Building the Kantorovich potential of four atoms on 7 sites of a kagome lattice

A finite lattice model has four atoms, at most one per site. Along two unit vectors at 60°, the sites are A (1,0), B (3,0), C (0,1), D (1,1), E (2,1), F (1,2), G (0,3):

   A   B
  C D E
     F
    G

The soft-core pair energy 200/(1 + r⁶/8) is rounded to w = 178, 46, 22, 5, 2 at squared distances r² = 1, 3, 4, 7, 9. The mean occupations are ρ = A 0.5, B 0.4, C 0.5, D 0.9, E 0.7, F 0.7, G 0.3. A plan is a mixture of configurations (lists of occupied sites) with these means, and V is the least mean repulsion of any plan. No quantum state with these occupations has less.

The pair energies are
   B   C   D   E   F   G
A 22 178 178  46  22   5
B      5  46 178  22   2
C        178  22  46  22
D            178 178  46
E                178  22
F                    178

Given any potential u on the sites, call a configuration's repulsion minus its sum of u its net energy. If c is the lowest of the 35 net energies, averaging gives V ≥ c + Σ u_i ρ_i. Start from u = 0. The lowest configuration is ABCG, so V ≥ c = 22 + 178 + 5 + 5 + 2 + 22 = 234.

If every lowest configuration has at most k atoms in a set S, but ρ(S) > k, raising u on S by δ gains δ(ρ(S) − k), until a fuller configuration ties. Each step scans many sets for an S with a large gain. It lists the configurations that are lowest, then one that ties with them soonest and its present net energy.
1. S = ACDEF has ρ = 3.3 but gets 2 from ABCG. ABCF has 3 there, at 295, so δ = 61. Now u = (61, 0, 61, 61, 61, 61, 0), c = 112, V ≥ 313.3.
2. S = DEF has ρ = 2.3 but gets at most 1 from ABCF, ABCG, ACEG. ACEF has 2 there, at 492 − 61 − 61 − 61 − 61 = 248, so δ = 136. Now u = (61, 0, 61, 197, 197, 197, 0), c = −24, V ≥ 490.1.
3. S = DEF has ρ = 2.3 but gets at most 2 from ABCF, ACEF, ACEG. ADEF has 3 there, at 780 − 61 − 197 − 197 − 197 = 128, so δ = 152. Now u = (61, 0, 61, 349, 349, 349, 0), c = −328, V ≥ 535.7.
4. S = BDG has ρ = 1.6 but gets at most 1 from ACEF, ADEF, CDEF. ABDF has 2 there, at 468 − 61 − 349 − 349 = −291, so δ = 37. Now u = (61, 37, 61, 386, 349, 349, 37), c = −365, V ≥ 557.9.
5. S = BE has ρ = 1.1 but gets 1 from ABDF, ADEF, CDEF, CDEG. BCEF has 2 there, at 451 − 37 − 61 − 349 − 349 = −345, so δ = 20. Now u = (61, 57, 61, 386, 369, 349, 37), c = −385, V ≥ 559.9.

The lowest configurations can now be mixed into ρ, and such a plan attains the bound:
probability | configuration | repulsion | sum of u
0.3 | ABDF | 22 + 178 + 22 + 46 + 22 + 178 = 468 | 853
0.3 | CDEG | 178 + 22 + 22 + 178 + 46 + 22 = 468 | 853
0.2 | ADEF | 178 + 46 + 22 + 178 + 178 + 178 = 780 | 1165
0.1 | BCEF | 5 + 178 + 22 + 22 + 46 + 178 = 451 | 836
0.1 | CDEF | 178 + 22 + 46 + 178 + 178 + 178 = 780 | 1165
Hence V = 0.3·468 + 0.3·468 + 0.2·780 + 0.1·451 + 0.1·780 = 559.9, which is 140.57 below the mean field, Σ_{i<j} w_ij ρ_i ρ_j = 700.47. Relative to that 140.57, the gap was 232% initially, 175% after step 1, 17% after step 3 and 1.4% after step 4.

Other starting points would have given:
trial potential | u, rounded | lowest | V ≥ | gap
the Hartree potential Σ_{j≠i} w_ij ρ_j | 307, 196, 305, 459, 397, 381, 196 | ACEG | 490.9 | 49%
the Fermi–Amaldi potential, 3/4 of Σ_{j≠i} w_ij ρ_j | 230, 147, 229, 345, 297, 286, 147 | ACEG | 443 | 83%
the potential of ρ less the one unit of charge nearest the site (its own first) | 218, 89, 216, 442, 343, 328, 71 | ACEF | 528.4 | 22%